Frustrated O(4) quantum rotors on the lattice of corner-sharing octahedra

Each site of the infinite lattice of corner-sharing octahedra (the anion sites of a cubic perovskite) has a unit vector n with 4 components, whose squared angular momentum L² has levels l(l + 2). A site has 8 neighbours.
H = ½ Σ L_i² + (2/3) Σ_⟨ij⟩ n_i·n_j.
Bound the ground-state energy per site, e.

Bounds are rounded outwards (lower ones down, upper ones up). Gaps come from the printed bounds.

Write the coupling as −(8/3)n·γn, where the matrix γ has −1/8 on bonds. Since (Σ n)² ≥ 0 on each triangle, −1 ≤ γ ≤ 1/2, and dropping L² gives e ≥ −4/3. Next give each bond the share |γ_ij| of its ends' kinetic energy. Its ground state is rotation invariant, and there it is |γ_ij| times the pendulum L² − (16/3) cos θ, with cos θ = −n_i·n_j, which is tridiagonal on the zonal harmonics C_l, since cos θ C_l = ((l + 2)C_(l+1) + l C_(l−1))/(2l + 2). Its off-diagonal entries are negative, so putting any positive numbers in place of the C_l bounds it by the least ratio of a row's value to its C_l. Successive ratios C_l/C_(l−1) = 0.333, 0.193, 0.149, 1, 1, … give at least −1.777. The shares add up to ½ per site, so e ≥ −0.889.

Completing a square gives L_i² ≥ div F_i − F_i² for any tangent field F_i. For a matrix B = b(γ), let F_i be the part of (Bn)_i tangent to the sphere, and s = n_i·(Bn)_i. Then L_i² ≥ 3(B_ii − s) + s² − (Bn)_i², and s² − 3s ≥ −9/4. What is left of H is a quadratic form in unit vectors, which its extreme eigenvalue bounds, so
e ≥ (3/2) tr b − 9/8 − ½ max(b² + (16/3)γ),
with the trace taken per site and the maximum over −1 ≤ γ ≤ 1/2. Closed walks give tr γ² = 8/8² = 1/8, tr γ³ = −16/8³ = −1/32, tr γ⁴ = 168/8⁴, tr γ⁵ = −720/8⁵ and tr γ⁶ = 5408/8⁶, while tr γ = 0.
b = 1.82 − 1.25γ has tr b = 1.82 and b² + (16/3)γ = 3.3124 + (47/60)γ + 1.5625γ² ≤ 4.095, so e ≥ −0.443.
b = 1.86 − 1.54γ − 0.66γ² has tr b = 1.7775 and b² + (16/3)γ = 3.4596 − (1483/3750)γ − 0.0836γ² + 2.0328γ³ + 0.4356γ⁴ ≤ 3.524, so e ≥ −0.221.
b = 1.84 − 1.48γ − 0.79γ² − 0.42γ³ has tr b ≈ 1.75438 and b² + (16/3)γ = 3.3856 − (212/1875)γ − 0.7168γ² + 0.7928γ³ + 1.8673γ⁴ + 0.6636γ⁵ + 0.1764γ⁶ ≤ 3.39, so e ≥ −0.189.
The spherical model's b = √(8/3 + 0.46 − (16/3)γ) has tr b ≥ 1.6846 by Gauss quadrature, so e ≥ −0.162.

From above, independent rotors with |ψ|² = exp(κ cos θ), about axes that sum to zero on each triangle, have ⟨cos θ⟩ = m(κ) = I₂(κ)/I₁(κ) and energy (3/8)κm − (4/3)m². No κ that was tried goes below 0. Let |ψ|² be the distribution of the directions of Gaussian vectors, each component with covariance R = (8/3 + 1.3 − (16/3)γ)^(−1/2). Their correlation ρ ≤ −0.0808 across bonds gives ⟨n_i·n_j⟩ = (9π/32)ρ ₂F₁(½, ½; 3; ρ²) ≤ −0.0714. The kinetic energy is ⅛ of the Fisher information under rotations, which forgetting the lengths can't raise. So it is at most (3/2)(R_ii (R⁻¹)_ii − 1) ≤ 0.0910, and e ≤ 0.0910 − 8/3 × 0.0714 ≤ −0.099.

The table collects the lower bounds, by the degree of b. Gaps to −0.099 are relative to the best trial state's |e|, 0.099.
method | e ≥ | gap | seconds
single bonds | −0.889 | 798% | –
degree 1 | −0.443 | 347% | 0.003
degree 2 | −0.221 | 123% | 0.005
degree 3 | −0.189 | 91% | 0.006
degree 5 | −0.166 | 68% | 0.01
degree 8 | −0.162 | 64% | 0.04
square root | −0.162 | 64% | 0.1
So −0.162 ≤ e ≤ −0.099. Second-order perturbation theory gives −(4 × 4/9)/12 ≈ −0.148, which isn't excluded.

With the coupling scaled, and the better lower bound's gap relative to the size of the upper bound:
factor | e ≥ (bonds) | e ≥ (square root) | e ≤ | state | gap
1/8 | −0.01840 | −0.00299 | −0.00176 | Gaussian | 70%
1/4 | −0.0720 | −0.0116 | −0.0069 | Gaussian | 68%
1/2 | −0.2683 | −0.0438 | −0.0265 | Gaussian | 65%
2 | −2.538 | −0.586 | −0.354 | Gaussian | 66%
4 | −6.44 | −1.93 | −1.41 | product | 37%
16 | −33.55 | −13.39 | −12.48 | product | 7.3%